Exactly solvable pieces for the spin-1/2 Heisenberg model on a bond-depleted diamond lattice, J = (1, 1/3, 1/2, 1/4)

Spins 1/2 sit on an infinite diamond lattice with 1/8 of its bonds removed. Its 3D cell has four sites (A1, A2, B1, B2), and B2(−1,0,0) is B2 shifted by (−1,0,0) cells. Each cell's seven bonds form four symmetry classes:
class 1, J₁ = 1: A1–A2 (making dimers)
class 2, J₂ = 1/3: A1–B2, A1–B2(−1,0,0), A2–B1, A2–B1(−1,0,0) (making chains)
class 3, J₃ = 1/2: B1–B2(0,0,−1) (making dimers)
class 4, J₄ = 1/4: A1–A2(0,1,0) (making dimers)
H = Σ J Sᵢ·Sⱼ counts each bond once, with ħ = 1. Bound the ground-state energy per site, e.

Decimal bounds are rounded outwards (lower ones down, upper ones up). Gaps and percentages come from the printed numbers.

Let cₖ be the mean of ⟨S·S⟩ over class k. The classes have 1/4, 1, 1/4 and 1/4 bonds per site, so e = (1/4)c₁ + (1/3)c₂ + (1/8)c₃ + (1/16)c₄. An operator inequality on a small piece, averaged over its symmetry copies, constrains c₁, c₂, c₃ and c₄ in any state. Minimizing e under such constraints gives a lower bound. A piece's sites are numbered as listed, and a sum of spins shares its letter with its quantum number.

Single bonds allow −3/4 ≤ c₁, c₂, c₃, c₄ ≤ 1/4, so e ≥ −37/64, with the optimum c = (−3/4, −3/4, −3/4, −3/4).

Stars.
(a) On the two-arm star {A1, A2, A2(0,1,0)}, K = S₂+S₃ and T = S₁+K give S₁·K = (1/2)T(T+1) − (1/2)K(K+1) − 3/8, with minimum −1 at (K, T) = (1, 1/2) (next 0 at (0, 1/2), then 1/2 at (1, 3/2)). Its bonds 1–2 (class 1) and 1–3 (class 4) give c₁ + c₄ ≥ −1, which the last optimum's −3/2 violates.
(b) The two-arm star {A1, A2, B2} has the levels of (a). Its bonds 1–2 (class 1) and 1–3 (class 2) give c₁ + c₂ ≥ −1, which the last optimum's −3/2 violates.
(c) The two-arm star {B1, A2, B2(0,0,−1)} has the levels of (a). Its bonds 1–2 (class 2) and 1–3 (class 3) give c₂ + c₃ ≥ −1, which the last optimum's −3/2 violates.
(d) On the three-arm star {A1, A2, B2, B2(−1,0,0)}, K = S₂+S₃+S₄ and T = S₁+K give S₁·K = (1/2)T(T+1) − (1/2)K(K+1) − 3/8, with minimum −5/4 at (K, T) = (3/2, 1) (next −3/4 at (1/2, 0), then 1/4 at (1/2, 1)). Its bonds 1–2 (class 1) and 1–3, 1–4 (class 2) give c₁ + 2c₂ ≥ −5/4, which the last optimum's −9/4 violates.
By (a), (b), (c) and (d), e = (1/16)(c₁ + c₄) + (1/6)(c₁ + c₂) + (1/8)(c₂ + c₃) + (1/48)(c₁ + 2c₂) ≥ −1/16 − 1/6 − 1/8 − 5/192 = −73/192, now at c = (−3/4, −1/4, −3/4, −1/4).

Trial states give upper bounds.
Put A2 and B2 down and A1 and B1 up in every cell. Then 1 of 1, 4 of 4, 1 of 1 and 1 of 1 bonds are antiparallel, so c = (−1/4, −1/4, −1/4, −1/4) and e ≤ −37/192 < −0.1927.
On each antiparallel bond of class 1, 2 or 3, with i up and j down, now apply exp(−2iθ SˣᵢSʸⱼ), and write s = sin θ, u = cos θ. These gates commute, and a partner of spin S shortens a site's mean spin by u^(2S). Summing 2S over a site's partners gives m = 3. With g = uᵐ⁻¹, a gated bond's ⟨S·S⟩ is multiplied by gᵢgⱼ + s(gᵢ + gⱼ), and any other's by u^(2S) for each partner that its ends don't share:
  c₁ = −(1/4)u⁴ − (1/2)su²
  c₂ = −(1/4)u⁴ − (1/2)su²
  c₃ = −(1/4)u⁴ − (1/2)su²
  c₄ = −(1/4)u⁶
At s = 0.33, c ≈ (−0.34555, −0.34555, −0.34555, −0.17690) and e ≤ −0.2558.
Or isolate the bond {A1, A2} and the bond {B1, B2(0,0,−1)}, repeated in every cell. Rotation-averaged ground states make all other bonds vanish. So e ≤ (−3/4 − 3/8)/4 = −9/32 = −0.28125.

Each row keeps the pieces above it, except in the last column. Gaps run from the exact fractions above to the −9/32 of the product of pieces, relative to its magnitude.
pieces added | inequalities kept for these pieces (the strongest for each left side) | e ≥ | gap | e ≥ from these and single bonds
single bonds | 8 | −0.5782 | 106% | −0.5782
stars | 10 | −0.3803 | 35% | −0.3803
Of the inequalities kept in all rows together, six aren't printed above, as no bound in the table needs them.

So −0.3803 ≤ e ≤ −0.2812. The product of pieces, with c = (−3/4, 0, −3/4, 0), leaves slack 1/4 in (a), 1/4 in (b), 1/4 in (c) and 1/2 in (d). Multiplied by 1/16, 1/6, 1/8 and 1/48, that is 15.8%, 42.1%, 31.6% and 10.5% of the gap of 19/192. With e ≤ −9/32, the inequalities above force c₁ ≤ 0.143; −0.697 ≤ c₂ ≤ 0.047; c₃ ≤ 0.042.

Varying J₄ alone also uses:
  c₁ + c₂ + c₄ ≥ −5/4, from equal weights on the three-arm star {A1, A2, B2, A2(0,1,0)}
The bound is then a broken line:
J₄ | optimal c | e ≥
0 to 1 | (−3/4, −1/4, −3/4, −1/4) | −35/96 − (1/16)J₄
1 to 2 | (−1/4, −1/4, −3/4, −3/4) | −23/96 − (3/16)J₄